Testing a local energy checked on a grid for a quadratic-plus-quartic potential on the line

(a) A particle on the line has H = −d²/dx² + V with V = x⁴/2 + x²/4 (ħ²/2m = 1). E₀ is its lowest energy among odd states. Writing ψ = xf(|x|) makes f a radial function in 3 dimensions, with ∇²f = f″ + 2f′/x and weight x². Below, x stands for |x|. Let C be the least value of Hξ/ξ at x = 1/2, 1, 3/2 and 2, where ξ > 0 stands for f and has −ξ′/ξ = x²/4 + x. Prove or refute the claim E₀ ≥ C.
(b) As in (a), with V = x⁴/2 + x²/2.

Bounds are rounded outwards (lower ones down, upper ones up), and in the proof C is rounded towards E₀. Gaps and percentages come from the rounded numbers as printed.

(a) The local energy is x⁴/2 + x²/4 + (x + 3) − (x⁴/16 + x³/2 + x²) = 7x⁴/16 − x³/2 − 3x²/4 + x + 3, with the values
  x = 1/2: 7/256 − 1/16 − 3/16 + 1/2 + 3 = 839/256
  x = 1: 7/16 − 1/2 − 3/4 + 1 + 3 = 51/16
  x = 3/2: 567/256 − 27/16 − 27/16 + 3/2 + 3 = 855/256
  x = 2: 7 − 4 − 3 + 2 + 3 = 5
so C = 51/16 < 3.188. But as x → 0 it tends to 3, which is lower, so Barta's inequality with ξ does not give C.

For real W(x), integrating ‖f′ + Wf‖² by parts gives H = A†A + U, with A = d/dx + W and U = V + div W − W², where div W = W′ + 2W/x (it is enough to treat f that vanish near x = 0). As A†A ≥ 0, E₀ ≥ inf U, and a number lies under U if the difference can be written with no negative term. With W = kx² + bx + a, U = (1/2 − k²)x⁴ − 2bkx³ + (−2ak − b² + 1/4)x² + (4k − 2ab)x + 3b − a² + 2a/x, and inf U is largest near a = 0.132, b = 0.689 and k = 0.458. For W = x²/2 + 5x/8 + 5/32,
  div W = 2x + 15/8 + 5/(16x) and W² = x⁴/4 + 5x³/8 + 35x²/64 + 25x/128 + 25/1024
  U = x⁴/4 − 5x³/8 − 19x²/64 + 231x/128 + 1895/1024 + 5/(16x)
  x(U − 161/50) = x⁵/4 − 5x⁴/8 − 19x³/64 + 231x²/128 − 35057x/25600 + 5/16 = (x − 1/2)²[(1/4)x(x − 3/2)² + (3/8)(x − 7/4)² + x/64] + (1/64)(x − 5/4)² + 43x/25600 + 1/1024 ≥ 0
so E₀ ≥ 161/50 = 3.22. That exceeds C, so the claim is true here.

Upper bound. The mean energy of any trial state is at least E₀. The state f = e^(−ax²/2) has ⟨xⁿ⁺²⟩/⟨xⁿ⟩ = (n + 3)/(2a), and kinetic energy 3a/2. So ⟨H⟩ = 3a/2 + 15/(8a²) + 3/(8a), which has a minimum near a = 1.42, and a = 3/2 gives E₀ ≤ 9/4 + 5/6 + 1/4 = 10/3 < 3.334.

A more flexible state does better. Take f = (1 + 8x²/15)φ with φ = e^(−x²), so that f′/φ = −16x³/15 − 14x/15. Averaging over the normalized φ², ⟨xⁿ⁺²⟩/⟨xⁿ⟩ = (n + 3)/4, so ⟨x²⟩ = 3/4, ⟨x⁴⟩ = 15/16, ⟨x⁶⟩ = 105/64 and ⟨x⁸⟩ = 945/256. Then
  norm = ⟨64x⁴/225 + 16x²/15 + 1⟩ = 4/15 + 4/5 + 1 = 31/15
  kinetic = ⟨256x⁶/225 + 448x⁴/225 + 196x²/225⟩ = 28/15 + 28/15 + 49/75 = 329/75
  potential = ⟨32x⁸/225 + 136x⁶/225 + 23x⁴/30 + x²/4⟩ = 21/40 + 119/120 + 23/32 + 3/16 = 1163/480
and E₀ ≤ (329/75 + 1163/480)/(31/15) = 16343/4960 < 3.295.

So 3.220 ≤ E₀ ≤ 3.295, a gap of 2.3% of the height above the bottom of the well. Numerically (uncertified) E₀ ≈ 3.2929. On the same scale the lower bound misses it by 2.2%, and the upper bounds 3.334 and 3.295 by 1.2% and 0.064%. C = 3.1875 lies below the numerical E₀ by 3.2% of that scale.

(b) The local energy is x⁴/2 + x²/2 + (x + 3) − (x⁴/16 + x³/2 + x²) = 7x⁴/16 − x³/2 − x²/2 + x + 3, with the values
  x = 1/2: 7/256 − 1/16 − 1/8 + 1/2 + 3 = 855/256
  x = 1: 7/16 − 1/2 − 1/2 + 1 + 3 = 55/16
  x = 3/2: 567/256 − 27/16 − 9/8 + 3/2 + 3 = 999/256
  x = 2: 7 − 4 − 2 + 2 + 3 = 6
so C = 855/256 < 3.3399. But as x → 0 it tends to 3, which is lower, so Barta's inequality with ξ does not give C.

With W = bx² + ax, U = (1/2 − b²)x⁴ − 2abx³ + (1/2 − a²)x² + 4bx + 3a, and inf U is largest near a = 1.13 and b = 0.216. For W = 3x²/16 + 9x/8,
  div W = 3x/4 + 27/8 and W² = 9x⁴/256 + 27x³/64 + 81x²/64
  U = 119x⁴/256 − 27x³/64 − 49x²/64 + 3x/4 + 27/8
  U − 27/8 = 119x⁴/256 − 27x³/64 − 49x²/64 + 3x/4 = (119/256)x²(x − 1)² + (65/128)x(x − 63/52)² + 123x/26624 ≥ 0
so E₀ ≥ 27/8 = 3.375. That exceeds C, so the claim is true here.

Upper bound. The state f = e^(−ax²/2) has ⟨xⁿ⁺²⟩/⟨xⁿ⟩ = (n + 3)/(2a), and kinetic energy 3a/2. So ⟨H⟩ = 3a/2 + 15/(8a²) + 3/(4a), which has a minimum near a = 1.48, and a = 3/2 gives E₀ ≤ 9/4 + 5/6 + 1/2 = 43/12 < 3.5834.

A more flexible state does better. Take f = (1 + x²/2)φ with φ = e^(−x²), so that f′/φ = −x³ − x. Averaging over the normalized φ², ⟨xⁿ⁺²⟩/⟨xⁿ⟩ = (n + 3)/4, so ⟨x²⟩ = 3/4, ⟨x⁴⟩ = 15/16, ⟨x⁶⟩ = 105/64 and ⟨x⁸⟩ = 945/256. Then
  norm = ⟨x⁴/4 + x² + 1⟩ = 15/64 + 3/4 + 1 = 127/64
  kinetic = ⟨x⁶ + 2x⁴ + x²⟩ = 105/64 + 15/8 + 3/4 = 273/64
  potential = ⟨x⁸/8 + 5x⁶/8 + x⁴ + x²/2⟩ = 945/2048 + 525/512 + 15/16 + 3/8 = 5733/2048
and E₀ ≤ (273/64 + 5733/2048)/(127/64) = 14469/4064 < 3.5603.

So 3.3750 ≤ E₀ ≤ 3.5603, a gap of 5.2% of the height above the bottom of the well. Numerically (uncertified) E₀ ≈ 3.55706. On the same scale the lower bound misses it by 5.1%, and the upper bounds 3.5834 and 3.5603 by 0.74% and 0.091%. C ≈ 3.33984 lies below the numerical E₀ by 6.1% of that scale.